Casimir bounds for Cr₆Cu₅ as a polyhedron of 2 triangles, 2 quadrilaterals and 4 pentagons

Sites 1, 2, 3, 9, 10, 11 are Cr³⁺ (s = 3/2); sites 4…8 are Cu²⁺ (s = 1/2). H = Σ J Sᵢ·Sⱼ over 17 bonds (model values, cm⁻¹):
J = 16 on 1–2, 2–3, 10–11
J = 10 on 1–8, 2–6, 3–4, 4–5, 4–9, 5–6, 5–10, 6–7, 7–8, 7–11, 8–9
J = 8 on 1–3, 9–10, 9–11
Bound E₀, the lowest of its 131,072 energies, by splitting H into solvable pieces.

Bounds are rounded outwards (lower ones down, upper ones up). Gaps, the slack and its shares come from the printed numbers.

If H is a sum of pieces, E₀ is at least the sum of their lowest eigenvalues. S(A) sums the spins on the sites A, so S(A)² = Σ s(s+1) + 2Σ Sᵢ·Sⱼ. Two such spins of sizes a and b, coupled to c (written a ⊗ b → c), have S(A)·S(B) = [c(c+1) − a(a+1) − b(b+1)]/2. Images are under (1 3)(4 8)(5 7)(10 11).

Minimizing each bond, E₀ ≥ −3×16×(3/2)×(3/2 + 1) − 3×8×(3/2)×(3/2 + 1) − 7×10×(1/2)×(3/2 + 1) − 4×10×(1/2)×(1/2 + 1) = −387.5. That would need S₉·S(4,8,10,11) = −2×1.25 − 2×3.75 = −10, below its minimum −7.5.

A star is a site with some of its neighbours. A linear program shares the couplings among stars:
  10 S₂·S(1,3,6) ≥ −10×(3/2)×(7/2 + 1) = −67.5
  10 S₄·S(3,5,9) ≥ −10×(1/2)×(7/2 + 1) = −22.5; likewise S₈·S(1,7,9)
  8 S₁₀·S(5,9,11) ≥ −8×(3/2)×(7/2 + 1) = −54; likewise S₁₁·S(7,9,10)
  4 S₁·S(2,3) ≥ −4×(3/2)×(3 + 1) = −24; likewise S₃·S(1,2)
  2 S₂·S(1,3) ≥ −2×(3/2)×(3 + 1) = −12
  2 S₅·S(6,10) ≥ −2×(1/2)×(2 + 1) = −3; likewise S₇·S(6,11)
  8 S₆·S(5,7) ≥ −8×(1/2)×(1 + 1) = −8
Pairs in several pieces get their full J: 10 + 4 + 2 = 16 on 1–2; 2×4 = 8 on 1–3; 8 + 2 = 10 on 5–6, 5–10; 2×8 = 16 on 10–11 (and pairs equivalent by symmetry). So E₀ ≥ −67.5 − 2×22.5 − 2×54 − 2×24 − 12 − 2×3 − 8 = −294.5. No weights do better: ⟨Sᵢ·Sⱼ⟩ = −3 on 1–2, 1–3, 2–3; −0.75 on 1–8, 2–6, 3–4; −0.25 on 4–5, 7–8; −1.25 on 4–9, 8–9; −0.5 on 5–6, 6–7; −1 on 5–10, 7–11; −2.25 on 9–10, 9–11; −3.5 on 10–11 obeys all such inequalities at this energy. But it makes S(1,2,3)² = 11.25 + 2×(−3×3) = −6.75, below its minimum 0.75.

Adding triangles:
  8 S₂·S(1,3,6) ≥ −8×(3/2)×(7/2 + 1) = −54
  10 S₄·S(3,5,9) ≥ −10×(1/2)×(7/2 + 1) = −22.5; likewise S₈·S(1,7,9)
  2 S₆·S(2,5,7) ≥ −2×(1/2)×(5/2 + 1) = −3.5
  4 S(1,2,3)² ≥ 4×(1/2)×(3/2) = 3
  6 S₅·S(6,10) ≥ −6×(1/2)×(2 + 1) = −9; likewise S₇·S(6,11)
  2 S₆·S(5,7) ≥ −2×(1/2)×(1 + 1) = −2
  4 S(9,10,11)² ≥ 4×(1/2)×(3/2) = 3
  4 S₁₀·S(5,11) ≥ −4×(3/2)×(2 + 1) = −18; likewise S₁₁·S(7,10)
Pairs in several pieces get their full J: 2×8 = 16 on 1–2; 8 + 2 = 10 on 2–6; 6 + 2×2 = 10 on 5–6; 6 + 4 = 10 on 5–10; 8 + 2×4 = 16 on 10–11 (and pairs equivalent by symmetry). Subtract the squares' s(s+1) terms, 24×3.75 = 90. So E₀ ≥ −54 − 2×22.5 − 3.5 + 3 − 2×9 − 2 + 3 − 2×18 − 90 = −242.5. Bicliques such as S(4,10)·S(5,9) gain nothing.

Any state's mean energy bounds E₀ from above. A collinear state with 2, 4, 7, 8, 10 down frustrates 1–3, 5–6, 7–8, 9–11 and gives −3×36 − 18 − 7×7.5 − 2×2.5 + 2×2.5 + 2×18 = −142.5. In a coupled state Sᵢ acts as gᵢS(A) (projection theorem), with g = 1 at first. Joining A to B adds the energy K times the product S(A)·S(B), where K = Σ J gᵢgⱼ over the bonds between them:
  Align S(1,3,6) to 7/2: g = 1/7 for s = 1/2 and 3/7 for s = 3/2, inner bonds 8×2.25 = 18.
  Align S(4,8) to 1: g = 1/2.
  Align S(5,11) to 2: g = 1/4 for s = 1/2 and 3/4 for s = 3/2.
  Align S(7,10) to 2: g = 1/4 for s = 1/2 and 3/4 for s = 3/2.
  S(5,11) with S(7,10), 2 ⊗ 2 → 0: product (0 − 6 − 6)/2 = −6, K = 2×10×(1/4)×(3/4) + 16×(3/4)×(3/4) = 12.75, energy −76.5.
  S(1,3,6) with S₂, 7/2 ⊗ 3/2 → 2: product (6 − 15.75 − 3.75)/2 = −6.75, K = 2×16×(3/7) + 10×(1/7) = 106/7, energy −1431/14; g scales by (15.75 − 6.75)/6 = 3/2 and −1/2.
  S(1,2,3,6) with S₉, 2 ⊗ 3/2 → 7/2: product (15.75 − 6 − 3.75)/2 = 3, K = 0, energy 0; g scales by (6 + 3)/15.75 = 4/7 and 3/7.
  S(1,2,3,6,9) with S(4,8), 7/2 ⊗ 1 → 5/2: product (8.75 − 15.75 − 2)/2 = −4.5, K = 2×10×(18/49)×(1/2) + 2×10×(3/7)×(1/2) = 390/49, energy −1755/49.
So E₀ ≤ 18 − 76.5 − 1431/14 − 1755/49 = −9630/49, with S = 5/2 carried by S(1,2,3,4,6,8,9).

method | certified E₀ | relative gap to −203.69
17 bonds | ≥ −387.50 | 90%
+ 51 stars | ≥ −294.50 | 45%
+ 2 triangles | ≥ −242.50 | 19%
+ 2 bicliques | ≥ −242.50 | 19%
+ mixtures of S(A)², S(B)², S(A)·S(B) on pairs, ≤ 6 connected sites, stars or bicliques (0.3 s) | ≥ −217.22 | 6.6%
SDP, ⟨O†O⟩ ≥ 0 for O linear in the spins (31 moments, <0.1 s) | ≥ −277.53 | 36%
SDP, O quadratic (690 moments, 0.4 s) | ≥ −208.12 | 2.2%
collinear | ≤ −142.50 | 30%
coupled | ≤ −196.53 | 3.5%
matrix-product state (80 multiplets kept, S = 5/2, 0.9 s) | ≤ −203.69 | 0

Uncertified ⟨Sᵢ·Sⱼ⟩, averaged over images, in the matrix-product state (coupled state in brackets): −2.89 (−2.89) on 1–2, 2.09 (2.25) on 1–3, −0.92 (−0.83) on 1–8, −0.84 (−0.96) on 2–6, −0.18 (0.00) on 4–5, −0.96 (−0.96) on 4–9, 0.03 (0.00) on 5–6, −1.10 (−1.13) on 5–10, −0.40 (0.00) on 9–10, −3.18 (−3.38) on 10–11. The last split's slack, −203.69 + 242.5 = 38.81, divides among its pieces by how far their means in that state (from unrounded correlations) exceed their minima:
piece | mean | minimum | share with images
4 S(1,2,3)² | 15.6 | 3 | 32%
4 S(9,10,11)² | 13.2 | 3 | 26%
6 S₅·S(6,10) | −6.4 | −9 | 13%
10 S₄·S(3,5,9) | −20.5 | −22.5 | 10%
2 S₆·S(5,7) | 0.1 | −2 | 5%
2 S₆·S(2,5,7) | −1.6 | −3.5 | 5%
4 S₁₀·S(5,11) | −17.12 | −18 | 5%
8 S₂·S(1,3,6) | −52.9 | −54 | 3%
Rounding makes the shares total 99%.